The magnetization curve of the spin-3/2 Heisenberg bond-alternating chain with single-ion anisotropy

Each cell n ∈ ℤ has spins aₙ and bₙ of length 3/2 (ħ = 1), and

H = H₀ − h Sᶻ_total, with H₀ = Σₙ [aₙ·bₙ + 0.5 bₙ·aₙ₊₁ − (aᶻₙ)² − (bᶻₙ)²].

Bound M, the ground state's Sᶻ per cell, for h ≥ 0.

Bounds on energies, M and h are rounded outwards (lower ones down, upper ones up). Widths come from the printed bounds.

Let e(h) be the ground-state energy per cell. At h = 2, the translates of

K = 0.5 a₁·b₁ + 0.5 a₂·b₂ + 0.5 b₁·a₂ − 0.1 (aᶻ₁)² − 0.9 (aᶻ₂)² − 0.9 (bᶻ₁)² − 0.1 (bᶻ₂)² − 0.75 aᶻ₁ − 1.25 aᶻ₂ − 1.25 bᶻ₁ − 0.75 bᶻ₂

add up to H. The lowest sectors of K begin at −8.3055 for total Sᶻ = 0 (44 states), −8.245 for 1 (40), −8.278 for 2 (31) and −8.261 for 3 (20). So e(2) ≥ −8.306.

Below, L ≤ e comes in the same way from clusters of up to five spins, with the best added operator that cancels between translates. These are separate certificates, which are not printed, and L(2) = −8.2634 improves on the bound from K. A matrix-product state with ⟨H₀⟩ ≤ ε and magnetization m (both rounded safely) gives e ≤ U = ε − hm, rounded up. Reversing all spins shows that M ≥ 0 for h > 0. A ground state at h is a trial state at h′, so (h′ − h)M ≤ U(h) − L(h′), and the best h′ on each side gives the last column. A cluster certificate proves M = 3 for h > 2.537.

h | ε | m | U | L | proved M
0 | −8.2618 | 0 | −8.2618 | −8.2631 | within ±0.00080
0.2 | −8.2618 | 0 | −8.2618 | −8.2631 | 0 to 0.00089
0.4 | −8.2618 | 0 | −8.2618 | −8.2631 | 0 to 0.0010
0.6 | −8.2618 | 0 | −8.2618 | −8.2631 | 0 to 0.0012
0.8 | −8.2618 | 0 | −8.2618 | −8.2631 | 0 to 0.0014
1 | −8.2618 | 0 | −8.2618 | −8.2631 | 0 to 0.0016
1.2 | −8.2618 | 0 | −8.2618 | −8.2632 | 0 to 0.0020
1.4 | −8.2618 | 0 | −8.2618 | −8.2632 | 0 to 0.0027
1.6 | −8.2618 | 0 | −8.2618 | −8.2632 | 0 to 0.0040
1.8 | −8.2618 | 0 | −8.2618 | −8.2633 | 0 to 0.0080
2 | −8.2618 | 0 | −8.2618 | −8.2634 | 0 to 0.13
2.2 | −7.5385 | 0.3314 | −8.2675 | −8.287 | 0.02 to 1.13
2.4 | −4.8569 | 1.5 | −8.4569 | −8.493 | 0.84 to 2.35
2.6 | −1.125 | 3 | −8.925 | −8.925 | 3

The trial energy −8.2618 exceeds L(2) by at most 0.0016, so M ≤ 0.0016/(2 − h) below 2. For 0 < h ≤ 1.5, this keeps M within 0 to 0.0032. The trial state at h = 0 has, averaged over n, ⟨aₙ·bₙ⟩ = −2.778, ⟨bₙ·aₙ₊₁⟩ = −2.409, ⟨(aᶻₙ)²⟩ = 2.139 and ⟨(bᶻₙ)²⟩ = 2.139.

At h = 1, the rows 0 and 2 give (−8.2631 + 8.2618)/1 ≤ M ≤ (−8.2618 + 8.2634)/1. That interval depends on the cluster (a run of sites in the order a₁, b₁, a₂, …) as follows.

best of up to three clusters of each length, by the sum of both L | L(0) | L(2) | M(1) | width, as a part of saturation | time
a₁b₁a₂ | −8.356 | −8.536 | 0 to 0.28 | 9.3% | 0.2 s
b₁…a₃ | −8.279 | −8.279 | 0 to 0.018 | 0.60% | 0.4 s
first table (up to 5 spins) | −8.2631 | −8.2634 | 0 to 0.0016 | 0.053% | 5 s

The rounded table can't prove an exactly flat plateau, but it limits how wide one can be. A state of magnetization M has ⟨H₀⟩ ≥ L + hM for every row of the first table. To be a ground state it must lie at or below every trial energy, which is possible only between the fields listed here for chosen values of M, and in any case not beyond the saturation bound 2.537.

M | ⟨H₀⟩ ≥ | lowest h | highest h
0 | −8.2631 | 0 | (−7.5385 + 8.2631)/0.3314 ≤ 2.19
1 | −6.087 | (−6.087 + 8.2618)/1 ≥ 2.17 | (−4.8569 + 6.087)/(1.5 − 1) ≤ 2.47
2 | −3.693 | (−3.693 + 4.8569)/(2 − 1.5) ≥ 2.32 | (−1.125 + 3.693)/(3 − 2) ≤ 2.57